Testing second-order perturbation theory for a cosine potential between two walls

(a) A particle on 0 < θ < π, with ψ = 0 at both ends, has H = −d²/dθ² + V with V = −4 cos 2θ (ħ²/2m = 1). E₀ is its lowest energy. Let C be the energy through second order in P = V. First order is too high and the second-order term is negative, which suggests E₀ ≥ C. Prove or refute this.
(b) As in (a), with V = −6 cos 2θ.

Bounds are rounded outwards (lower ones down, upper ones up), and in the proof C is rounded towards E₀. Gaps and percentages come from the rounded numbers as printed.

(a) Writing ψ = f(θ) sin θ turns H into −∇² + V on f, where ∇²f = f″ + 2f′ cot θ, with weight sin²θ, and V gains the constant 1. With c = cos θ ∈ [−1, 1] and the constant 1 included, V = 5 − 8c².

Without P = 4 − 8c² the state is φ = 1, at energy 1. Averaging over the normalized measure, ⟨cⁿ⁺²⟩/⟨cⁿ⟩ = (n + 1)/(n + 4) and odd moments vanish, so ⟨c²⟩ = 1/4 and ⟨c⁴⟩ = 1/8. Then the first order is ⟨−8c² + 4⟩ = −2 + 4 = 2. The correction gφ solves −∇²g = 8c² − 2, and matching powers gives g = c². The second order is
  ⟨g(P − 2)⟩ = ⟨−8c⁴ + 2c²⟩ = −1 + 1/2 = −1/2
so C = 1 + 2 − 1/2 = 5/2 = 2.5.

Take f = 1 + 2c², so that f′ = −4c sin θ. Averaging over the normalized measure, ⟨cⁿ⁺²⟩/⟨cⁿ⟩ = (n + 1)/(n + 4) and odd moments vanish, so ⟨c²⟩ = 1/4, ⟨c⁴⟩ = 1/8 and ⟨c⁶⟩ = 5/64. Then
  norm = ⟨4c⁴ + 4c² + 1⟩ = 1/2 + 1 + 1 = 5/2
  kinetic = ⟨−16c⁴ + 16c²⟩ = −2 + 4 = 2
  potential = ⟨−32c⁶ − 12c⁴ + 12c² + 5⟩ = −5/2 − 3/2 + 3 + 5 = 4
and E₀ ≤ (2 + 4)/(5/2) = 12/5 = 2.4. That is less than C, so the claim is false.

A valid lower bound. For real W(θ), integrating ‖f′ + Wf‖² by parts gives H = A†A + U, with A = d/dθ + W and U = V + div W − W², where div W = W′ + 2W cot θ. As A†A ≥ 0, E₀ ≥ inf U, and a number lies under U if the difference can be written with no negative term. With W = (bc³ + ac) sin θ, U = b²c⁸ + (2ab − b²)c⁶ + (a² − 2ab + 6b)c⁴ + (−a² + 4a − 3b − 8)c² + 5 − a, and inf U is largest near a = 2.41 and b = −0.648. For W = (12c/5 − 16c³/25) sin θ,
  div W = −96c⁴/25 + 288c²/25 − 12/5 and W² = −256c⁸/625 + 2176c⁶/625 − 1104c⁴/125 + 144c²/25
  U = 256c⁸/625 − 2176c⁶/625 + 624c⁴/125 − 56c²/25 + 13/5
  U − 57/25 = (1 − c²)[(c² − 1/3)²(5248/1875 − 256c²/625) + (152/16875 − 16c²/1875)] ≥ 0
so E₀ ≥ 57/25 = 2.28.

So 2.280 ≤ E₀ ≤ 2.400, a gap of 1.9% of the zero-point energy (6.38). Numerically (uncertified) E₀ ≈ 2.3792. On the same scale the lower bound misses it by 1.6%, and the upper by 0.33%. C = 2.5 lies above the numerical E₀ by 1.9% of that scale.

(b) With c = cos θ ∈ [−1, 1] and the constant 1 included, V = 7 − 12c².

Without P = 6 − 12c² the state is φ = 1, at energy 1. Averaging over the normalized measure, ⟨cⁿ⁺²⟩/⟨cⁿ⟩ = (n + 1)/(n + 4) and odd moments vanish, so ⟨c²⟩ = 1/4 and ⟨c⁴⟩ = 1/8. Then the first order is ⟨−12c² + 6⟩ = −3 + 6 = 3. The correction gφ solves −∇²g = 12c² − 3, and matching powers gives g = 3c²/2. The second order is
  ⟨g(P − 3)⟩ = ⟨−18c⁴ + 9c²/2⟩ = −9/4 + 9/8 = −9/8
so C = 1 + 3 − 9/8 = 23/8 > 2.87.

Take f = 1 + 4c², so that f′ = −8c sin θ. Averaging over the normalized measure, ⟨cⁿ⁺²⟩/⟨cⁿ⟩ = (n + 1)/(n + 4) and odd moments vanish, so ⟨c²⟩ = 1/4, ⟨c⁴⟩ = 1/8 and ⟨c⁶⟩ = 5/64. Then
  norm = ⟨16c⁴ + 8c² + 1⟩ = 2 + 2 + 1 = 5
  kinetic = ⟨−64c⁴ + 64c²⟩ = −8 + 16 = 8
  potential = ⟨−192c⁶ + 16c⁴ + 44c² + 7⟩ = −15 + 2 + 11 + 7 = 5
and E₀ ≤ (8 + 5)/5 = 13/5 = 2.6. That is less than C, so the claim is false.

A valid lower bound. With W = (bc³ + ac) sin θ, U = b²c⁸ + (2ab − b²)c⁶ + (a² − 2ab + 6b)c⁴ + (−a² + 4a − 3b − 12)c² + 7 − a, and inf U is largest near a = 3.54 and b = −1.11. For W = (11c/3 − 5c³/4) sin θ,
  div W = −15c⁴/2 + 221c²/12 − 11/3 and W² = −25c⁸/16 + 515c⁶/48 − 407c⁴/18 + 121c²/9
  U = 25c⁸/16 − 515c⁶/48 + 136c⁴/9 − 253c²/36 + 10/3
  U − 9/4 = (1 − c²)[(c² − 1/3)²(57/8 − 25c²/16) + (c² − 49/96)² + 287/9216] ≥ 0
so E₀ ≥ 9/4 = 2.25.

So 2.25 ≤ E₀ ≤ 2.60, a gap of 4.1% of the zero-point energy (8.52). Numerically (uncertified) E₀ ≈ 2.519. On the same scale the lower bound misses it by 3.2%, and the upper by 0.95%. C = 2.875 lies above the numerical E₀ by 4.2% of that scale.